Moment hierarchy for the spin-1/2 Heisenberg model on the J₁–J₂–J₃ triangular lattice, J = (−1, −0.3, 0.5)

Spins 1/2 sit on the infinite J₁–J₂–J₃ triangular lattice. Its 2D cell has one site (A), and A(1,0) is A shifted by (1,0) cells. Each cell's nine bonds form three symmetry classes:
class 1, J₁ = −1: A–A(1,0), A–A(0,1), A–A(1,−1) (first neighbours, making a connected net)
class 2, J₂ = −0.3: A–A(1,1), A–A(2,−1), A–A(1,−2) (second neighbours, making separate nets)
class 3, J₃ = 0.5: A–A(2,0), A–A(0,2), A–A(2,−2) (third neighbours, making separate nets)
H = Σ J Sᵢ·Sⱼ counts each bond once, with ħ = 1. Bound the ground-state energy per site, e.

Bounds and proved ranges are rounded outwards (lower ends down, upper ends up), and a tiny safety margin can shift even round values. Gaps and percentages come from the printed numbers.

Let c₁, c₂, c₃ be the means of ⟨S·S⟩ over each class. Then e = −3c₁ − 0.9 c₂ + 1.5 c₃. Adding angular momenta shows −c₁ ≥ −1/4 on a bond, −c₂ ≥ −1/4 on a bond and 3c₃ ≥ −3/4 on a triangle (A, A(2,0), A(0,2)). Multiplying by 3, 0.9 and 0.5 and summing gives e ≥ −1.3500.

Any state bounds e from above. These repeat a unit along the given cell vectors, perhaps with commuting or disjoint gates on top, so that interval arithmetic can evaluate them on the infinite lattice.
optimized unit | repeated by | e ≤
one unentangled spin | (1,0) (0,1) | −0.5999
one spin with 9 commuting gates exp(−iθSᶻSᶻ), one a bond, in local axes | (1,0) (0,1) | −0.5999
one 16-site cluster | (4,−4) (2,2) | −0.5999
one 15-site cluster joined by three 4-site and one 3-site gate | (4,−3) (1,3) | −0.5999

The matrix ⟨P†Q⟩ over any list of operators is positive semidefinite in every state. A ground state averaged over symmetries keeps its energy, so entries can be equated under translations and 12 point operations, and many vanish or coincide by spin symmetries and time reversal. Optimizing over the remaining entries, or moments, is a semidefinite program, whose dual certificate is verified in interval arithmetic. The list is centred on A, with 1 included, and reach is the sum of an operator's sites' distances from the centre, in bonds. For example, with A, A(1,0), A(1,1) as sites 0 to 2, the matrix's real part, summed over components, includes
P \ Q | S₀ | S₁ | S₂ | iS₀×S₁ | iS₀×S₂
S₀ | 3/4 | c₁ | c₂ | −c₁ | −c₂
S₁ | c₁ | 3/4 | c₁ | c₁ | 0
S₂ | c₂ | c₁ | 3/4 | 0 | c₂
iS₀×S₁ | −c₁ | c₁ | 0 | 3/8 − (1/2)c₁ | (1/2)c₁
iS₀×S₂ | −c₂ | 0 | c₂ | (1/2)c₁ | 3/8 − (1/2)c₂

rung | operators added (how many) | moments | e ≥ | relative gap to −0.5999 | uncertified c₁, c₂, c₃ | seconds
1 | Sᵢ to reach 1 (19) | 8 | −1.8055 | 201% | 0.71, 0.64, 0.61 | <0.1
2 | Sᵢ to reach 2 (61) | 24 | −1.8055 | 201% | 0.71, 0.64, 0.61 | <0.1
3 | Sᵢ·Sⱼ on bonds to reach 2 (99) | 152 | −0.6662 | 11% | 0.17, 0.07, −0.05 | 0.2
4 | Sᵢ×Sⱼ on bonds to reach 2 (99) | 331 | −0.6348 | 5.8% | 0.19, 0.09, 0.01 | 0.8
5 | rank-2 SᵢSⱼ on bonds to reach 2 (99) | 331 | −0.6347 | 5.8% | 0.19, 0.09, 0.01 | 0.7
6 | products of spins two steps apart to reach 2 (342) | 1320 | −0.6341 | 5.7% | 0.19, 0.09, 0.01 | 6
7 | Sᵢ to reach 4 (217); Sᵢ·Sⱼ on bonds to reach 3 (243); rank-2 SᵢSⱼ on bonds to reach 3 (243) | 2797 | −0.6309 | 5.2% | 0.20, 0.10, 0.03 | 31
Rank 2 is the symmetric traceless part of the tensor product, and pairs two steps apart get all three products. The levels of a bond require −c₁ ≥ −0.25, but rungs 1 and 2 have −0.71 and −0.71. Rung 3 has −0.17.

Starting from rung 6's −0.6341, each group of operators is either dropped or extended by one shell, and the extensions' gains were used to choose rung 7:
operators | e ≥ if dropped | next reach (how many) | moments | e ≥ if extended
Sᵢ | −0.6368 | 3 (127) | 1344 | −0.6315
Sᵢ·Sⱼ on bonds | −0.6343 | 3 (243) | 1801 | −0.6341
Sᵢ×Sⱼ on bonds | −0.6368 | 3 (243) | 2268 | −0.6327
rank-2 SᵢSⱼ on bonds | −0.6341 | 3 (243) | 2741 | −0.6341
products of spins two steps apart | −0.6347 | not run | – | –
Of the extensions that were run, that of Sᵢ gains most, 0.0026 or 7.6% of that rung's gap. Adding Sᵢ·Sⱼ on bonds gained 1.1393 at first, but only 0.0002 of that is lost by dropping them now.

Rung 7 raises the −1.3500 worked out above to −0.6309, with a separate certificate that isn't printed. So −0.6309 ≤ e ≤ −0.5999. Minimizing and maximizing a mean under rung 6 and e ≤ −0.5999 bounds it too.
symmetry-averaged mean | rung 7, uncertified | best trial state | proved range
c₁ | 0.196 | 0.250 | ≥ 0.136
c₂ | 0.104 | 0.250 | ≥ −0.017
c₃ | 0.034 | 0.250 | ≥ −0.124
S·S on A–A(2,1) (2 steps) | −0.032 | not run | ≥ −0.142
S·S on A–A(3,0) (2 steps) | −0.074 | not run | ≥ −0.188
S·S on A–A(3,2) (3 steps) | −0.071 | not run | ≥ −0.216
S·S on A–A(4,1) (3 steps) | −0.103 | not run | not run
S·S on A–A(4,3) (4 steps) | 0.134 | not run | not run

At other values of the spin S, rung 6 and a state with commuting gates, its repeating unit and angles chosen afresh for each row, give these bounds, beside the rung's uncertified means, all divided by S²:
S | e/S² ≥ | e/S² ≤ | relative gap | c₁ | c₂ | c₃ | S·S on A–A(2,1)
1 | −2.4489 | −2.3999 | 2.0% | 0.87 | 0.63 | 0.48 | 0.23
3/2 | −2.4304 | −2.3999 | 1.3% | 0.90 | 0.71 | 0.60 | 0.38
2 | −2.4230 | −2.3999 | 0.96% | 0.91 | 0.75 | 0.66 | 0.46
5/2 | −2.4191 | −2.3999 | 0.80% | 0.92 | 0.77 | 0.69 | 0.50
3 | −2.4167 | −2.3999 | 0.70% | 0.93 | 0.78 | 0.71 | 0.53